The ground-state spin of Mn₉ as a 9-site fragment of the face-centred cubic lattice

Sites 1, 2, 3, 4, 6, 7, 8, 9 are Mn³⁺ (s = 2); site 5 is Mn²⁺ (s = 5/2). H = Σ J Sᵢ·Sⱼ over 14 bonds (model values, cm⁻¹):
J = 10 on 1–2, 1–6, 2–6, 3–4, 4–8, 4–9, 6–7, 8–9
J = 6 on 1–5, 2–5, 4–5, 5–6, 5–8, 5–9
Without diagonalizing, which total spin from 1/2 to 37/2 has the least energy E(S)? M is the total Sᶻ.

Bounds are rounded outwards (lower ones down, upper ones up). Differences and the percentage come from the printed bounds.

Lieb–Mattis fails on the loop 1–2–5–1, with its 3 antiferromagnetic bonds. A best collinear state turns 4, 5, 6 down and frustrates 1–2, 4–5, 5–6, 8–9, for an energy −500 + 2×140 = −220 and |M| = 11/2. Others tie with it at |M| = 3/2 and 5/2.

S(A) sums the spins on the sites A, and a ⊗ b → c gives the sizes of two spins and of their sum. In a coupled state Sᵢ acts as gᵢS(A) (projection theorem), with g = 1 at first. Joining A to B adds the energy K times the product S(A)·S(B), where K = Σ J gᵢgⱼ over the bonds between them:
  Align S(5,7) to 9/2: g = 4/9 for s = 2 and 5/9 for s = 5/2.
  S₈ with S₉, 2 ⊗ 2 → 3: product (12 − 6 − 6)/2 = 0, K = 10, energy 0; g scales by 1/2 and 1/2.
  S₁ with S₂, 2 ⊗ 2 → 0: product (0 − 6 − 6)/2 = −6, K = 10, energy −60.
  S(5,7) with S₆, 9/2 ⊗ 2 → 5/2: product (8.75 − 24.75 − 6)/2 = −11, K = 6×(5/9) + 10×(4/9) = 70/9, energy −770/9; g scales by (24.75 − 11)/8.75 = 11/7 and −4/7.
  S₃ with S(8,9), 2 ⊗ 3 → 5: product (30 − 6 − 12)/2 = 6, K = 0, energy 0; g scales by (6 + 6)/30 = 2/5 and 3/5.
  S(3,8,9) with S₄, 5 ⊗ 2 → 3: product (12 − 30 − 6)/2 = −12, K = 10×(2/5) + 2×10×(3/10) = 10, energy −120; g scales by (30 − 12)/12 = 3/2 and −1/2.
  S(3,4,8,9) with S(5,6,7), 3 ⊗ 5/2 → 1/2: product (0.75 − 12 − 8.75)/2 = −10, K = 6×(−1/2)×(55/63) + 2×6×(9/20)×(55/63) = 44/21, energy −440/21.
So min E ≤ −60 − 770/9 − 120 − 440/21 = −18050/63, with S = 1/2 carried by S(3…9). A matrix-product state certifies E(1/2) ≤ −291.3. Any sector with a lower bound above that is out.

Split H − 42M into solvable pieces, whose minima add up to a lower bound. M′ is a piece's own M:
  3 S₁·S₂ − 11.75M′ is least at 2 ⊗ 2 → 3: 3×0 − 11.75×3 = −35.25; likewise S₈·S₉
  4.5 S₃·S₄ − 4.5M′ is least at 2 ⊗ 2 → 0: 4.5×(−6) − 4.5×0 = −27; likewise S₆·S₇
  2.5 S₄·S(3,8) − 7.25M′ is least at 2 ⊗ 4 → 2: 2.5×(−10) − 7.25×2 = −39.5; likewise S₄·S(3,9), S₆·S(1,7) and S₆·S(2,7)
  0.5 S₄·S(3,8,9) is least at 2 ⊗ 6 → 4: 0.5×(−14) = −7; likewise S₆·S(1,2,7)
  0.5 S(1,2,6)² − 2M′ is least at spin 1: 0.5×2 − 2×1 = −1; likewise S(4,8,9)²
  3 S(1,2,5,6)² − 21M′ is least at spin 5/2: 3×8.75 − 21×(5/2) = −26.25; likewise S(4,5,8,9)²
Bonds in several pieces get their full J: 6 + 3 + 1 = 10 on 1–2; 6 + 2.5 + 1 + 0.5 = 10 on 1–6; 4.5 + 2×2.5 + 0.5 = 10 on 3–4 (and bonds equivalent by symmetry). The pieces' fields total 21 + 11.75 + 7.25 + 2 = 42 on 1, 2, 8, 9; 2×7.25 + 4.5 = 19 on 3, 7; 21 + 2×7.25 + 4.5 + 2 = 42 on 4, 6; 2×21 = 42 on 5. The field missing on single spins costs at most 2×23×2 = 92. Subtract the squares' s(s+1) terms, 178.5. The sum is −2×35.25 − 2×27 − 4×39.5 − 2×7 − 2×1 − 2×26.25 − 92 − 178.5 = −621.5, so at M = S, E(S) ≥ −621.5 + 42S. That reaches −291.3 at S ≈ 7.86, and excludes S ≥ 17/2.

A moment bound minimizes ⟨H⟩ requiring only ⟨O†O⟩ ≥ 0 for spin polynomials O of a given degree (at degree 3, scalars and vectors on connected sites), and that S² acts as S(S+1) in the moments used. Optimality adds two facts about a sector's lowest state: ⟨[H, Sᵢ·Sⱼ×Sₖ]⟩ = 0, and ⟨[O, [H, O]]⟩ ≥ 0 for O = Σ c Sᵢ·Sⱼ. Certified bounds on E(S) (costs are for S = 1/2), with a dash where one wasn't run:
S | multiplets | degree 1 (13 moments, <0.1 s) ≥ | degree 2 (181, 0.1 s) ≥ | + optimality (181, 0.1 s) ≥ | + degree 3 (634, 0.5 s) ≥ | trial ≤
1/2 | 10,060 | −331.51 | −293.49 | −292.92 | −291.70 | −291.30
3/2 | 18,760 | −331.51 | −293.77 | −293.08 | −291.79 | −290.58
5/2 | 25,025 | −331.51 | −293.69 | −292.99 | −291.73 | −291.08
7/2 | 28,280 | −331.51 | −292.51 | −292.01 | −290.75 | –
9/2 | 28,525 | −331.51 | −287.93 | – | – | –
11/2 | 26,256 | −330.91 | −279.07 | – | – | –
13/2 | 22,288 | −325.62 | −263.74 | – | – | –
15/2 | 17,536 | −311.93 | −241.98 | – | – | –
The spins not listed are already excluded.

Degree 1 removes none; degree 2 removes S = 9/2 to 15/2; optimality removes none; degree 3 removes S = 7/2. E(1/2) is enclosed to 0.4 cm⁻¹ (0.14% of 291.3). The bounds don't decide among S = 1/2, 3/2 and 5/2. The trial energy for S = 5/2 is 0.22 cm⁻¹ above that for 1/2, and E(5/2) is enclosed to 0.65.

Uncertified, symmetrized ⟨Sᵢ·Sⱼ⟩ at S = 1/2 in the last relaxation (trial state in brackets), for one bond of each symmetry class: −2.82 (−3.00) on 1–2, −2.20 (−2.22) on 1–5, −1.78 (−1.62) on 1–6, −5.20 (−5.23) on 3–4, −0.63 (−0.74) on 4–5.